Is the CCSD density matrix that of any state? Dichlorine monoxide (Cl₂O) with Cl1–O–Cl2 at 180°, (4e, 4o)

The model geometry is C2v, with these bond lengths in Å: each Cl–O 1.71. Angle: Cl1–O–Cl2 112°. From there the angle Cl1–O–Cl2 is set to 180°. H is the Coulomb Hamiltonian of 4 electrons in the 4 natural orbitals of a ¹A₁ CASSCF/cc-pVDZ solution, with 19 inner orbitals (8 a₁, 2 a₂, 3 b₁, 6 b₂) kept full. This finite model is defined by its integrals in double precision, and its lower bounds say nothing about the continuum.

Orbitals (C2v labels; main atomic weights):
1 (b₂): σ(Cl–O); Cl 3p 50%, O 2p 49%
2 (a₁): on O; O 2p 63%, O 2s 18%
3 (a₁): σ*(Cl–O); Cl 3p 63%, O 2s 14%, non-valence 17%
4 (b₂): σ*(Cl–O); Cl 3p 46%, O 2p 44%

The determinant Φ with occupations |2200⟩ lies at −993.6072 hartree. E is H's lowest singlet eigenvalue, in millihartree (mEh) from there, and −E will be called the correlation energy. Which positivity conditions do the CCSD moments break, and does that take the CCSD energy below E?

Energy bounds are rounded outwards (lower ones down, upper ones up), and the Hartree–Fock, MP2, CCSD and CCSD(T) energies towards E. The bounds' gaps, and the percentages that follow, come from the printed numbers.

⟨H⟩ is linear in the one- and two-electron density matrices (the moments), so its minimum under conditions that every state obeys is a lower bound, here certified in interval arithmetic. The minimizing moments are called the optimum. With annihilators a, occupations n = a†a and their total N, ⟨B†B⟩ ≥ 0 for any linear combination B of monomials aa (D), a†a† (Q) or a†a (G). For aaa (T1) or a†aa (T2), the three-electron terms cancel in ⟨B†B + BB†⟩ ≥ 0. The moments are spin-invariant, and obey the sum rules ⟨X(N − 4)⟩ = ⟨XS_z⟩ = 0 for X = 1 or a†a.

Full CI (12 ¹A₁ functions) gives a state Ψ with the leading weights |2200⟩ 0.960, |1111⟩ 0.017, |2020⟩ 0.011, |0202⟩ 0.0070, |0220⟩ 0.0039, |2002⟩ 0.00099. Ψ proves E ≤ −62.654 and is numerically exact, so a lower bound's gap to that is its own slack. MP2, CCSD (iterated from the CISD amplitudes) and CCSD(T) are floating-point values for the same H, on the restricted Hartree–Fock solution that Φ relaxes to. Its HOMO–LUMO gap is 0.90 hartree. In mEh from Φ, it lies at −1.380, MP2 at −47.644, CCSD at −61.998 and CCSD(T) at −62.326.

The CCSD moments are symmetrized matrix elements between its left (Λ) and right states. They obey the sum rules and give its energy, but since the two states differ, squares need not be positive. Like the optima, they are uncertified. In this selection, n with no arrow counts both spins, and S is an orbital's spin.
rounded mean of | Ψ | CCSD | DQG+T1+T2 | DQG
n₁ | 1.960 | 1.961 | 1.960 | 1.959
n₂ | 1.958 | 1.960 | 1.958 | 1.954
n₃ | 0.048 | 0.046 | 0.048 | 0.049
n₄ | 0.034 | 0.033 | 0.035 | 0.038
a†₃↑a†₃↓a₂↓a₂↑ | −0.104 | −0.102 | −0.104 | −0.115
a†₄↑a†₄↓a₁↓a₁↑ | −0.085 | −0.083 | −0.085 | −0.096
a†₃↑a†₃↓a₁↓a₁↑ | −0.062 | −0.062 | −0.060 | −0.061
S₁·S₄ | −0.009 | −0.009 | −0.009 | −0.008
S₂·S₃ | −0.009 | −0.009 | −0.009 | −0.007

An eigenvalue is the least value of a condition's mean square over B with coefficients of norm 1. For the CCSD moments:
condition | eigenvalue | its operator B
D | −0.00009 | 0.70 a₄↓a₃↑ − 0.70 a₄↑a₃↓ + …
Q | −0.00009 | 0.70 a†₁↑a†₂↓ − 0.70 a†₁↓a†₂↑ + …
G | −0.00007 | 0.94 a†₂↑a₄↓ + 0.33 a†₁↑a₃↓ + …
T1 | above −10⁻⁵ | –
T2 | −0.00011 | 0.51 n₄↓a₃↑ + 0.43 n₄↑a₃↑ + 0.40 a†₁↑a₄↑a₂↑ + 0.38 n₃↓a₃↑ + 0.23 a†₃↓a₄↓a₄↑ + …

CCSD violates D, for example on orbitals 1 [σ(Cl–O)] and 3, 4 [σ*(Cl–O)]. Take B₁ = a₁↓a₁↑, B₂ = a₃↓a₃↑ and B₃ = a₄↓a₄↑.
rounded mean of | Ψ | CCSD
B₁†B₁ = n₁↑n₁↓ | 0.97159 | 0.97219
B₂†B₂ = n₃↑n₃↓ | 0.01548 | 0.01459
B₃†B₃ = n₄↑n₄↓ | 0.00861 | 0.00813
B₁†B₂ = a†₁↑a†₁↓a₃↓a₃↑ | −0.06160 | −0.06217
B₁†B₃ = a†₁↑a†₁↓a₄↓a₄↑ | −0.08456 | −0.08315
B₂†B₃ = a†₃↑a†₃↓a₄↓a₄↑ | 0.00850 | 0.00871
For B = B₁ − 5B₂ + 15B₃, the last column gives ⟨B†B⟩ = 0.97219 + 25×0.01459 + 225×0.00813 + 10×0.06217 − 30×0.08315 − 150×0.00871 = −0.01311, against 0.10004 in Ψ.

CCSD violates Q, for example on orbitals 1 [σ(Cl–O)], 2 [on O] and 3, 4 [σ*(Cl–O)]. Take B₁ = a†₃↑a†₄↓, B₂ = a†₃↓a†₄↑ and B₃ = a†₁↑a†₂↓.
rounded mean of | Ψ | CCSD
B₁†B₁ = (1−n₃↑)(1−n₄↓) = 1 − n₃↑ − n₄↓ + n₃↑n₄↓ | 0.96654 | 0.96735
B₂†B₂ = (1−n₃↓)(1−n₄↑) = 1 − n₃↓ − n₄↑ + n₃↓n₄↑ | 0.96654 | 0.96735
B₃†B₃ = (1−n₁↑)(1−n₂↓) = 1 − n₁↑ − n₂↓ + n₁↑n₂↓ | 0.00751 | 0.00687
B₁†B₂ = a₄↓a₃↑a†₃↓a†₄↑ = a†₃↓a†₄↑a₄↓a₃↑ | −0.00535 | −0.00533
B₁†B₃ = a₄↓a₃↑a†₁↑a†₂↓ = a†₁↑a†₂↓a₄↓a₃↑ | −0.03588 | −0.03528
B₂†B₃ = a₄↑a₃↓a†₁↑a†₂↓ = a†₁↑a†₂↓a₄↑a₃↓ | 0.07490 | 0.07404
For B = B₁ − 2B₂ + 26B₃, the last column gives ⟨B†B⟩ = 0.96735 + 4×0.96735 + 676×0.00687 + 4×0.00533 − 52×0.03528 − 104×0.07404 = −0.03253, against 0.27550 in Ψ.

CCSD violates G, for example on orbitals 1 [σ(Cl–O)], 2 [on O] and 3, 4 [σ*(Cl–O)]. Take B₁ = a†₄↑a₂↓, B₂ = a†₃↑a₁↓ and B₃ = a†₂↑a₄↓.
rounded mean of | Ψ | CCSD
B₁†B₁ = n₂↓(1−n₄↑) = n₂↓ − n₂↓n₄↑ | 0.96912 | 0.97006
B₂†B₂ = n₁↓(1−n₃↑) = n₁↓ − n₁↓n₃↑ | 0.96625 | 0.96718
B₃†B₃ = (1−n₂↑)n₄↓ = n₄↓ − n₂↑n₄↓ | 0.00722 | 0.00670
B₁†B₂ = a†₂↓a₄↑a†₃↑a₁↓ = −a†₂↓a†₃↑a₄↑a₁↓ | 0.00700 | 0.00721
B₁†B₃ = a†₂↓a₄↑a†₂↑a₄↓ = −a†₂↑a†₂↓a₄↓a₄↑ | 0.03228 | 0.03316
B₂†B₃ = a†₁↓a₃↑a†₂↑a₄↓ = a†₁↓a†₂↑a₄↓a₃↑ | 0.07490 | 0.07404
For B = B₁ + 2B₂ − 26B₃, the last column gives ⟨B†B⟩ = 0.97006 + 4×0.96718 + 676×0.00670 + 4×0.00721 − 52×0.03316 − 104×0.07404 = −0.02766, against 0.27468 in Ψ.

The lower bounds L are:
conditions | L | gap over −E | seconds
DQ | −192.355 | 207% | 0.04
DQG | −65.028 | 3.8% | 0.05
DQG+T1 | −63.097 | 0.71% | 0.1
DQG+T1+T2 | −62.720 | 0.11% | 0.1
Each comes with an identity ⟨H⟩ − L = a sum of squares, which holds for any moments that obey the sum rules. Split by condition, the certificates found give, in mEh:
certificate | moments | D | Q | G | T1 | T2 | rounding | ⟨H⟩ − L
DQ | Ψ | 64.557 | 65.143 | – | – | – | 0.001 | 129.701
DQ | CCSD | 64.963 | 65.394 | – | – | – | 0.000 | 130.357
DQG | Ψ | 0.325 | 0.311 | 1.738 | – | – | 0.000 | 2.374
DQG | CCSD | 0.409 | 0.410 | 2.212 | – | – | −0.001 | 3.030
DQG+T1 | Ψ | 0.003 | 0.001 | 0.431 | 0.007 | – | 0.001 | 0.443
DQG+T1 | CCSD | 0.035 | 0.015 | 0.926 | 0.122 | – | 0.001 | 1.099
DQG+T1+T2 | Ψ | 0.000 | 0.000 | 0.051 | 0.000 | 0.014 | 0.001 | 0.066
DQG+T1+T2 | CCSD | 0.000 | 0.000 | 0.150 | 0.016 | 0.555 | 0.001 | 0.722

CCSD is at least 0.656 mEh above E (about 1.0% of −E), although no state has its moments. CCSD(T) is at least 0.328 mEh above E (about 0.52% of −E). MP2 is at least 15.010 mEh above E (about 24% of −E).